Weighted Anderson clusters for a spin-(½, 3/2, ½) Heisenberg strip with three sites and seven squares per cell

Each cell n ∈ ℤ has spins aₙ, bₙ and cₙ of lengths ½, 3/2 and ½ (ħ = 1), and

H = Σₙ [−0.5 (aₙ·bₙ + bₙ·cₙ₊₁ + cₙ·aₙ₊₂) + aₙ·cₙ + aₙ·aₙ₊₁ + cₙ·cₙ₊₁].

Bound the ground-state energy per cell, e, by sharing each coupling among its copies in a finite cluster, equally and then optimally.

Gaps come from the printed, rounded bounds.

If the translates of K add up to H, then e is at least K's lowest level. All bounds are verified and rounded outwards. On the consecutive sites b₁, c₁, a₂, b₂, c₂, a₃ (written b₁…a₃), equal shares give

K = −(1/2) (a₂·b₂ + b₁·c₂ + c₁·a₃) + a₂·c₂ + a₂·a₃ + c₁·c₂.

The lowest sectors of K begin at −1.973 for total spin 0 (6 multiplets), −1.951 for 1 (14), −1.903 for 2 (15) and −1.820 for 3 (11). So e ≥ −1.973.

On c₁…c₃, equal shares give

K = −(1/4) (a₂·b₂ + a₃·b₃) − (1/2) (b₂·c₃ + c₁·a₃) + (1/2) (a₂·c₂ + a₃·c₃ + c₁·c₂ + c₂·c₃) + a₂·a₃.

The lowest sectors of K begin at −1.8824 for total spin ½ (20 multiplets), −1.861 for 3/2 (29), −1.817 for 5/2 (26) and −1.739 for 7/2 (16). So e ≥ −1.883.

The lowest multiplet has ⟨a₂·b₂⟩ = 0.607 and ⟨a₃·b₃⟩ = 0.589; ⟨a₂·c₂⟩ = −0.21 and ⟨a₃·c₃⟩ = −0.32; ⟨c₁·c₂⟩ = −0.56 and ⟨c₂·c₃⟩ = −0.30. To first order, moving part of a positive coupling to a copy with a higher mean, or of a negative coupling to a copy with a lower mean, raises the level. Optimizing and rounding gives

K = −0.15 a₂·b₂ − 0.35 a₃·b₃ − 0.5 b₂·c₃ + 0.65 a₂·c₂ + 0.35 a₃·c₃ + a₂·a₃ + 0.45 c₁·c₂ + 0.55 c₂·c₃ − 0.5 c₁·a₃.

The lowest sectors of K begin at −1.8652 for total spin ½, −1.852 for 3/2, −1.814 for 5/2 and −1.739 for 7/2. So e ≥ −1.866. This cluster's −1.865 in the table below uses the shares before rounding.

Matrix-product states of bond dimension χ give e ≤ −1.537 (χ = 2), −1.631 (χ = 4), −1.648 (χ = 8), −1.657 (χ = 16) and −1.660 (χ = 32 to 48). For 8 of the 13 clusters tried, picked by their results, the table has the lower bound with equal shares, that level's total spin, and the bound with optimized shares. A gap is the distance to −1.660 as a fraction of |e| ≈ 1.660.

cluster | spins | states | equal shares | total spin | gap | optimized | gap | time
b₁…a₃ | 6 | 256 | −1.973 | 0 | 19% | −1.973 | 19% | 0.02 s
c₁…c₃ | 7 | 512 | −1.883 | ½ | 13% | −1.865 | 12% | 0.08 s
c₁…a₄ | 8 | 1024 | −1.805 | 1 | 8.7% | −1.774 | 6.9% | 0.2 s
a₁…b₃ | 8 | 2048 | −1.870 | 2 | 13% | −1.853 | 12% | 0.2 s
b₁…c₃ | 8 | 2048 | −1.859 | 1 | 12% | −1.847 | 11% | 0.2 s
a₁…c₃ | 9 | 4096 | −1.790 | 3/2 | 7.8% | −1.759 | 6.0% | 0.5 s
c₁…c₄ | 10 | 8192 | −1.782 | 2 | 7.3% | −1.731 | 4.3% | 1 s
c₁…a₅ | 11 | 16384 | −1.761 | 3/2 | 6.1% | −1.712 | 3.1% | 4 s

So −1.712 ≤ e ≤ −1.660. The lower bound comes from the row c₁…a₅, whose shares are listed below. Optimized, a₁…c₃ already beats the −1.761 of eleven spins with equal shares. On c₁…a₄ optimizing gains 0.031. With the rest kept equal, reweighting aₙ·bₙ and cₙ·aₙ₊₂ alone recovers 10% of the unrounded gain; aₙ·cₙ, aₙ·aₙ₊₁ and cₙ·cₙ₊₁ alone, 99% (separate gains need not add up).

On c₁…a₅, the rounded shares below, listed from left to right, prove e ≥ −1.712. At the optimum, some state of the lowest level gives all copies of a term one mean. The means are uncertified.

term | copies' means at equal shares | new shares | common mean at the optimum | trial state
aₙ·bₙ | 0.69, 0.69, 0.66 | 0.02, −0.28, −0.24 | 0.693 | 0.684
bₙ·cₙ₊₁ | 0.69, 0.72 | −0.53, 0.03 | 0.699 | 0.684
aₙ·cₙ | −0.29, −0.35, −0.31 | 0.16, 0.58, 0.26 | −0.333 | −0.363
aₙ·aₙ₊₁ | −0.40, −0.29, −0.49 | 0.29, 0.51, 0.2 | −0.361 | −0.334
cₙ·cₙ₊₁ | −0.59, −0.25, −0.38 | 0.15, 0.49, 0.36 | −0.359 | −0.334
cₙ·aₙ₊₂ | −0.11, −0.05, −0.10 | −0.14, −0.2, −0.16 | −0.075 | −0.110

Periodic rings have the uncertified energies per cell −1.5526 for 3 cells (above [−1.712, −1.660]) and −1.6646 for 4 (inside).

With coupling J on aₙ·bₙ, bₙ·cₙ₊₁ and cₙ·aₙ₊₂, the cluster c₁…c₃ has these rounded best shares. The upper bounds use χ ≤ 16.

J | equal-share bound | shares of aₙ·bₙ | aₙ·cₙ | cₙ·cₙ₊₁ | e ≥ | e ≤
−0.25 | −1.593 | −0.2, −0.05 | 0.7, 0.3 | 0.45, 0.55 | −1.582 | −1.361
−0.75 | −2.216 | −0.3, −0.45 | 0.7, 0.3 | 0.5, 0.5 | −2.206 | −1.979
−1 | −2.592 | −0.5, −0.5 | 0.8, 0.2 | 0.6, 0.4 | −2.581 | −2.320
−1.5 | −3.424 | −0.9, −0.6 | 0.8, 0.2 | 0.7, 0.3 | −3.382 | −3.167